A one-dimensional cluster A₂BC with contact forces

The real line holds two bosons A of mass 9, one particle B of mass 9 and one particle C of mass 2. H = Σpᵢ²/2mᵢ + Σgᵢⱼδ(xᵢ − xⱼ) over six pairs (ħ = 1), where g(AA) = −2, g(AB) = −1, g(AC) = −3 and g(BC) = −1. Is A₂BC stable, and where is the bottom E of its spectrum?

Decimal bounds, including those on the margin of stability, are rounded outwards (lower ones down, upper ones up). Percentages come from the printed bounds.

A pair of reduced mass μ has the cusp exp(−κ|x|), with κ = −μg: κ(AA) = 2 × 9/2 = 9, κ(AB) = 1 × 9/2 = 9/2, κ(AC) = 3 × 18/11 = 54/11 and κ(BC) = 1 × 18/11 = 18/11. So A₂ is bound at −½ × 9 × 2 = −9, AB is bound at −½ × 9/2 × 1 = −9/4, AC is bound at −½ × 54/11 × 3 = −81/11 and BC is bound at −½ × 18/11 × 1 = −9/11.

Hall–Post: the internal kinetic energy is the sum of the pairs' relative ones with weights (mᵢ + mⱼ)/29, and each weight divides that pair's energy. That gives E ≥ −9/(18/29) − 2 × (9/4)/(18/29) − 2 × (81/11)/(11/29) − (9/11)/(11/29) = −30363/484 ≥ −62.7335.

Barta: E is at least the least Hψ/ψ of any positive ψ. The product ψ of the six cusps cancels every δ, and decays in each gap at the rate a = Σκ of the pairs spanning it. With vᵢ = −∂ᵢ ln ψ/mᵢ, the six orderings up to reflection have
ordering | a | v | Hψ/ψ = −Σ½mv² | probability, rounded to sum to 1
AABC | 405/22, 207/11, 126/11 | −45/22, −1/22, 9/11, 63/11 | −18225/968 − 9/968 − 729/242 − 3969/121 = −26451/484 | 0.1604
AACB | 405/22, 207/11, 117/11 | −45/22, −1/22, 45/11, 13/11 | −18225/968 − 9/968 − 2025/121 − 1521/242 = −20259/484 | 0.1727
ABAC | 405/22, 441/22, 126/11 | −45/22, −2/11, 21/22, 63/11 | −18225/968 − 18/121 − 3969/968 − 3969/121 = −27045/484 | 0.1505
ABCA | 405/22, 441/22, 405/22 | −45/22, −2/11, 9/11, 45/22 | −18225/968 − 18/121 − 81/121 − 18225/968 = −18621/484 | 0.0937
ACAB | 405/22, 441/22, 117/11 | −45/22, −9/11, 23/22, 13/11 | −18225/968 − 81/121 − 4761/968 − 1521/242 = −14859/484 | 0.1621
BAAC | 117/11, 441/22, 126/11 | −13/11, −23/22, 21/22, 63/11 | −1521/242 − 4761/968 − 3969/968 − 3969/121 = −23283/484 | 0.2606
The least value, in ABAC, proves E ≥ −27045/484 ≥ −55.8781. The probabilities go as 1/Πa, and averaging with their unrounded values gives E ≤ −45.5220.

The v need not be a gradient. Squaring ∂ᵢ + mᵢvᵢ proves E ≥ −max Σ½mv² whenever the separation speeds of two neighbours, before and after their exchange, add up to at least −2g: 4 for AA, 2 for AB, 6 for AC and 2 for BC. The optimum rounds to this, with v reversed and negated in mirror images.
ordering | v | Σ½mv²
AABC | −1.98, 0.02, 0.85, 5.03 | 46.19575
AACB | −2.19, −0.19, 3.72, 1.54 | 46.2555
ABAC | −1.85, −0.23, 0.94, 5.16 | 46.2411
ABCA | −2.1, −0.41, 0.59, 2.37 | 46.2256
ACAB | −2.52, −0.88, 1.21, 1.52 | 46.33645
BAAC | −1.32, −0.94, 1.06, 5.42 | 46.2496
In BAAC, for instance, BA has 0.38 + 1.62 = 2 with ABAC, AA has 2 × 2 = 4 and AC has 4.36 + 1.64 = 6 with BACA. Hence E ≥ −46.33645.

For an upper bound, let the rate in a gap depend freely on the two groups that it separates: a = 19.1 for A–ABC, 12.2 for B–A₂C, 10.7 for C–A₂B, 19.5 for A₂–BC and 20.8 for AB–AC.
ordering | probability | v | Σ½mv² | contacts Σga
AABC | 0.1776 | −191/90, −2/45, 44/45, 5.35 | 53.20 | −38.2 − 19.5 − 10.7 = −68.4
AACB | 0.1558 | −191/90, −2/45, 3.65, 61/45 | 41.87 | −38.2 − 58.5 − 12.2 = −108.9
ABAC | 0.1665 | −191/90, −17/90, 101/90, 5.35 | 54.72 | −19.1 − 20.8 − 32.1 = −72
ABCA | 0.0933 | −191/90, −17/90, 0.85, 191/90 | 41.42 | −19.1 − 20.8 − 57.3 = −97.2
ACAB | 0.1461 | −191/90, −0.85, 43/45, 61/45 | 33.37 | −57.3 − 62.4 − 12.2 = −131.9
BAAC | 0.2607 | −61/45, −43/45, 101/90, 5.35 | 46.67 | −12.2 − 41.6 − 32.1 = −85.9
The unrounded entries give E ≤ −45.8440, and sums of 3, 8 and 24 such functions, with identical particles told apart and then symmetrized, give −45.8886, −45.9470 and −45.9672 (0.81 s).

Against E ≤ −45.9672, relative gaps are 36% for Hall–Post, 22% for Barta and 0.61% for the unrounded v, whose bound is −46.2468 (10 ms). Uncertified, the optimum's multipliers (and the trial state) give probability 0.261 (0.258) to BAAC, 0.197 (0.185) to AABC and 0.186 (0.173) to ABAC, the trial state's three likeliest orderings, while ⟨δ⟩ is 11.63 (11.76) for AA, 8.28 (8.37) for AB, 7.78 (7.64) for AC and 5.98 (5.78) for BC.

The same bound on the fragments gives thresholds of at least −32.4262 for B + A₂C, at least −16.9485 for C + A₂B, at least −12.9768 for A + ABC, −108/11 for A₂ + BC and −423/44 for AB + AC. So A₂BC is stable, by at least 13.5410, or about 29% of |E|.